CH₃ torsion in propionitrile: the A–E splitting

The CH₃ group of propionitrile (SMILES CCC#N) turns about its C–C bond. In cm⁻¹, on 2π-periodic functions,

H = −5.86 d²/dφ² + V, V = 1097(1 − cos 3φ)/2 + 8(1 − cos 6φ)/2.

V was fitted to MP2/def2-TZVPP energies along a relaxed scan, and F = 5.86 comes from the reduced moment of inertia; the rounded numbers define H.

H mixes the waves exp(imφ) only within a class of m modulo 3. Let E_A and E_E be the lowest levels for m ≡ 0 and m ≡ 1, and bound δ = E_E − E_A. All claims are about this model, not about experiment.

Bounds, including derived ones, are rounded outwards (lower ones down, upper ones up). Widths, ratios and the difference of two Ritz values come from the printed numbers.

With c = cos 3φ, V = 556.5 − 548.5c − 8c² ≥ 0. The positive function exp(bc) has local energy Hψ/ψ = V + 52.74(bc − b²(1 − c²)). At b = 2.2 that is 301.2384 − 432.472c + 247.2616c², least at c = 0.875, so by Barta's inequality both levels are at least 112.13.

In plane waves the diagonal is 5.86m² + 552.5, and m is coupled to m ± 3 by −274.25 and to m ± 6 by −2. For E_E keep the 5 waves m = −5, −2, 1, 4, 7, whose diagonal entries are 699, 575.94, 558.36, 646.26, 839.64. The lowest eigenvector of this block is about (0.272, 0.559, 0.634, 0.428, 0.167), and gives E_E ≤ 130.1.

Since V ≥ 0 and E_E ≤ 130.1, on the omitted waves H − E_E is at least the diagonal matrix 5.86m² − 130.1, which is 244.94 at m = −8, 455.9 at m = 10, 578.96 at m = −11 and 860.24 at m = 13, and larger beyond. Eliminating them (a Schur complement) therefore takes at most Σₘ H_am H_mb/(5.86m² − 130.1) from the block, as a matrix in a and b. The corners lose 274.25²/244.94 + 2²/578.96 = 307.07 at m = −5 and 274.25²/455.9 + 2²/860.24 = 164.98 at m = 7; the off-diagonal entries beside them lose 2.24 and 1.20, and the diagonal loses 0.0163 at m = −2 and 0.00877 at m = 4. With 79.7 subtracted from its diagonal, the lowered block has the positive pivots 312.2, 251.4, 175.6, 131.3, 3.6. So E_E ≥ 79.7.

Keeping more waves of least |m| in each class gives (fewer than 3 do not bound δ, and are left out):

waves | E_A | E_E | δ | width/final δ | time
3 | [−2906, 190] | ≤ 193.7 | no bound | – | 4 ms
5 | [98.7, 128.2] | [79.7, 130.1] | [−49, 32] | 3100000 | 20 ms
7 | [117.7, 119.2] | [117.2, 119.5] | [−2.0, 1.8] | 140000 | 30 ms
9 | [118.333, 118.378] | [118.320, 118.400] | [−0.06, 0.07] | 4900 | 40 ms
11 | [118.34726, 118.34809] | [118.3470, 118.3488] | [−0.0011, 0.0016] | 100 | 60 ms
13 | [118.3474548, 118.3474644] | [118.347478, 118.347502] | [1.3×10⁻⁵, 4.8×10⁻⁵] | 1.3 | 100 ms
15 | [118.347456580, 118.347456651] | [118.34748293, 118.34748313] | [2.627×10⁻⁵, 2.655×10⁻⁵] | 0.011 | 100 ms
17 | [118.34745659029, 118.34745659064] | [118.3474829628, 118.3474829640] | [2.63721×10⁻⁵, 2.63738×10⁻⁵] | 6.4×10⁻⁵ | 200 ms

With 3 waves the omitted floor, 146.5 at |m| = 5, is not above the rounded upper bound 193.7, so E_E has no Schur bound. Barta's bound misses E_A by 6.2, or 240000 times δ, and the Schur bound overtakes it with 7 waves. The two levels' brackets separate with 13 waves. The difference of two Ritz values is no bound: with 11 waves it is 0.00071. For propionitrile the splitting is 790.61 to 790.67 kHz, 4.50×10⁻⁶ of the free rotor's value 5.86 cm⁻¹.

Changing one thing at a time:

change | waves | E_A | δ | lower end/2.63721×10⁻⁵
CD₃ (F = 3.2) | 23 | [88.174, 88.175] | [3.546×10⁻⁸, 3.547×10⁻⁸] | 0.00134
CT₃ (F = 2.3) | 27 | [75.013, 75.014] | [3.824×10⁻¹⁰, 3.825×10⁻¹⁰] | 1.45×10⁻⁵
cos 6φ term dropped | 17 | [116.87, 116.88] | [2.79217×10⁻⁵, 2.79225×10⁻⁵] | 1.06
coefficient 1097 lowered to 930 | 17 | [108.90, 108.91] | [9.822×10⁻⁵, 9.823×10⁻⁵] | 3.72
coefficient 1097 raised to 1300 | 19 | [128.91, 128.92] | [5.991×10⁻⁶, 5.992×10⁻⁶] | 0.227

Without the term in cos 6φ H is Mathieu's operator with q = 1097/52.74 ≈ 20.8002. The deep-well formula 316.44·√(2/π)·q^(3/4)·exp(−4√q) gives 2.938×10⁻⁵, which is 1.05 times the certified 2.79217×10⁻⁵.

Gaps and ratios use the printed bounds unless stated. Intermediate decimals and uncertified values are each rounded from full precision. The final splitting is the row with 17 waves.